Effective mass along ∇z from the ground state's density, in a tetragonal lattice with space group P4̄n2

In the infinite continuum, H = −∇² + (∇²√ρ)/√ρ has ground state √ρ, where

ρ = 1 − 0.4 C₁ + 0.4 C₂ − 0.4 C₃
C₁ = cos x cos z + cos y cos z
C₂ = cos x sin z − cos y sin z
C₃ = sin x sin y sin z

The coordinates are the phases of the reciprocal basis vectors, in which ∇² = ∂x² + ∂y² + 1.5∂z². For small k along ∇z the lowest band is φ|k|². Bound φ = m/m*, which is also a mean-field condensate's superfluid fraction at this density.

Bounds are rounded outwards (lower ones down, upper ones up). Percentages come from the printed numbers.

For periodic u, the state √ρ exp(iκ(z + u)) has energy κ²J, where J = ⟨ρ|∇(z + u)|²⟩ is a mean over the cell. The best u is exact to order κ², so φ = min J/1.5. Subdividing the cell proves 0.19 ≤ ρ ≤ 1.81, so φ ≥ 0.19. By Cauchy–Schwarz, any conserved current also gives a lower bound. A uniform one gives φ ≥ 1/⟨1/ρ⟩ ≥ 0.77, and straight streamlines (Leggett) the mean of each line's harmonic mean, φ ≥ 0.79. At fixed z, ρ averages to 1, so no u(z) improves on φ ≤ 1.

Any u has a residual r = ∇·ρ∇(z + u), and correcting it would lower J by exactly ⟨r (−∇·ρ∇)⁻¹ r⟩. Replacing ρ there by its extremes puts the minimum between J − R/0.19 and J − R/1.81, where R = ⟨r (−∇²)⁻¹ r⟩. These twelve waves are needed, with −∇²f = tf:

wave | t | mean square
f₁ = cos x cos z − cos y cos z | 2.5 | 1/2
f₂ = cos x sin z + cos y sin z | 2.5 | 1/2
f₃ = sin x sin y cos z | 3.5 | 1/8
f₄ = cos 2x − cos 2y | 4 | 1
f₅ = sin 2x sin y + sin x sin 2y | 5 | 1/2
f₆ = sin 2z | 6 | 1/2
f₇ = cos x cos y sin 2z | 8 | 1/8
f₈ = cos 2x cos 2z − cos 2y cos 2z | 10 | 1/2
f₉ = cos 2x sin 2z + cos 2y sin 2z | 10 | 1/2
f₁₀ = sin 2x sin y cos 2z + sin x sin 2y cos 2z | 11 | 1/4
f₁₁ = sin 2x sin y sin 2z − sin x sin 2y sin 2z | 11 | 1/4
f₁₂ = cos 2x cos 2y sin 2z | 14 | 1/8

∇z·∇C₁ = −1.5 f₂, ∇z·∇C₂ = 1.5 f₁ and ∇z·∇C₃ = 1.5 f₃. So u = 0 has r = 0.6 f₁ + 0.6 f₂ − 0.6 f₃ and R = 0.6²×(1/2)/2.5 + 0.6²×(1/2)/2.5 + 0.6²×(1/8)/3.5 ≈ 0.1569, giving 0.44 ≤ φ ≤ 0.95, which gains nothing from below. Next vary u in f₁, f₂ and f₃.

−∇·(C₁∇f₁) = (1/2) f₄ + (5/4) f₈
−∇·(C₂∇f₁) = (3/2) f₆ − 4 f₇ + (5/4) f₉
−∇·(C₃∇f₁) = (5/4) f₁₁
−∇·(C₁∇f₂) = (3/2) f₆ + 4 f₇ + (5/4) f₉
−∇·(C₂∇f₂) = (1/2) f₄ − (5/4) f₈
−∇·(C₃∇f₂) = (1/2) f₅ − (5/4) f₁₀
−∇·(C₁∇f₃) = (3/4) f₅ + (3/2) f₁₀
−∇·(C₂∇f₃) = (3/2) f₁₁
−∇·(C₃∇f₃) = (3/8) f₆ − (5/8) f₉ + (7/8) f₁₂

With coefficients c₁, c₂ and c₃, J = 1.5 − 0.6 c₁ − 0.6 c₂ + 0.15 c₃ + 1.25 c₁² + 1.25 c₂² + 0.4375 c₃². Near its minimum, u = 0.24 f₁ + 0.24 f₂ − 0.17 f₃ has J ≈ 1.3431 and
r = −0.005 f₃ − 0.003 f₅ − 0.0255 f₆ + 0.768 f₇ + 0.24 f₈ + 0.0425 f₉ − 0.222 f₁₀ + 0.222 f₁₁ − 0.0595 f₁₂.
Then R ≈ 0.014514 (its largest parts being 63% from f₇, 20% from f₈ and 7.7% from f₁₁), so 0.844 ≤ φ ≤ 0.891. The best u has the symmetry of ∇z·∇ρ, and all such waves up to a cutoff give:

symmetrized waves in u | J/1.5 ≤ | φ ≥ | φ ≤ | width/(1 − φ) | time
3 with t ≤ 3.5 | 0.896 | 0.844 | 0.891 | 40% | 0.9 ms
8 with t ≤ 6.5 | 0.896 | 0.844 | 0.891 | 40% | 1 ms
19 with t ≤ 11.5 | 0.8847 | 0.8775 | 0.8840 | 5.5% | 1 ms
43 with t ≤ 22 | 0.8834 | 0.8814 | 0.8832 | 1.5% | 2 ms
102 with t ≤ 38.5 | 0.88287 | 0.88265 | 0.88285 | 0.17% | 3 ms
227 with t ≤ 65 | 0.882816 | 0.882792 | 0.882814 | 0.019% | 5 ms
502 with t ≤ 111.5 | 0.8828093 | 0.8828081 | 0.8828092 | 0.00094% | 15 ms

So 1.1327475 ≤ m*/m ≤ 1.1327491. Second order in ρ − 1 gives 1 − 0.1569/1.5, which is provably too high, by about 11% of 1 − φ. Along ∇x, φ lies in [0.958, 0.959], so that direction is lighter.

Changing the modulation gives:

ρ | second order | certified φ
1 − 0.2 C₁ + 0.2 C₂ − 0.2 C₃ | 0.974 | [0.973, 0.974]
1 + 0.4 C₂ − 0.4 C₃ | 0.943 | [0.938, 0.939]
1 − 0.4 C₁ − 0.4 C₃ | 0.943 | [0.938, 0.939]
1 − 0.4 C₁ + 0.4 C₂ | 0.904 | [0.893, 0.894]